Temple and Schur bounds for Mn₂Fe as a triangle

Site 1 is Fe³⁺ (s = 5/2); sites 2, 3 are Mn²⁺ (s = 5/2). H = Σ J Sᵢ·Sⱼ over 3 bonds (model values, cm⁻¹):
J = 25 on 1–3
J = 20 on 1–2
J = 2 on 2–3
Bound E(S), the lowest energy of total spin S, and find the ground state's spin.

Bounds are rounded outwards (lower ones down, upper ones up), and the squared elements w and the terms of Schur's sum are rounded up. Errors and differences come from the printed numbers.

With S(…) summing spins, H is H₀ = 2 S₂·S₃ + 20 S₁·S(2,3) plus V = 5 S₁·S₃. If S(2,3) has spin a, H₀ has Kambe's levels ε = −9 a(a+1) + 10 S(S+1) − 105. Also 5 S₁·S₃ ≥ −5×(5/2)×(5/2 + 1) = −43.75.

By Weyl, a sector's nth level is at least its nth ε − 43.75; ρ is this bound for n = 2. Its first Kambe state has ⟨H⟩ = η ≥ E, where each bond of V adds J × projection factors × the dot product of the groups it joins. V's squared elements w to other states follow from 6j symbols, and only nonzero ones are listed. Temple gives E ≥ η − Σw/(ρ − η) if η < ρ. The Schur complement gives E ≥ L if L < ρ and Σ w/(ε − 43.75 − L) ≤ η − L.

S = 5/2, 6 multiplets: a = 5 at ε = −287.5, 4 at −197.5, 3 at −125.5, 2 at −71.5, …
  η = −287.5 + 5×(1/2)×(−15) = −325, and ρ = −241.25.
  To a = 4 at −197.5: w = 5²×275/144 < 47.75
  Temple: E ≥ −325 − 47.75/83.75 ≥ −325.571.
  Schur: L = −325.567 works, as 47.75/84.317 ≤ 0.5664 ≤ 0.567.

S = 3/2, 4 multiplets: a = 4 at ε = −247.5, 3 at −175.5, 2 at −121.5, 1 at −85.5.
  η = −247.5 + 5×(1/2)×(−25/2) = −278.75, and ρ = −219.25.
  To a = 3 at −175.5: w = 5²×75/28 < 66.965
  Temple: E ≥ −278.75 − 66.965/59.5 ≥ −279.876.
  Schur: L = −279.855 works, as 66.965/60.605 ≤ 1.10495 ≤ 1.105.

Diagonalization certifies −325.46760 ≤ E(5/2) ≤ −325.46759. Errors from that upper end, relative to η − E ≈ −325 + 325.46759 = 0.46759, with Schur and Ritz keeping the lowest Kambe states exactly:
  Weyl: ≥ −331.25 (1237%)
  Temple: ≥ −325.571 (22%)
  1 state: ≥ −325.567 (21%), ≤ −325 (100%)
  2 states: ≥ −325.46829 (0.15%), ≤ −325.4636 (0.85%)
  3 states: ≥ −325.46760 (<0.01%), ≤ −325.46756 (<0.01%)
Second-order perturbation theory, −325 − 47.75/90 ≈ −325.531, is too low by 14% of η − E.

For other spins Weyl gives E(7/2) ≥ −261.25 from a = 5, E(1/2) ≥ −249.25 from a = 3, E(9/2) ≥ −171.25 from a = 5, and no less for the rest. So S = 5/2 is lowest, by between −279.855 + 325.46759 = 45.61259 and −278.75 + 325.4676 = 46.7176 cm⁻¹.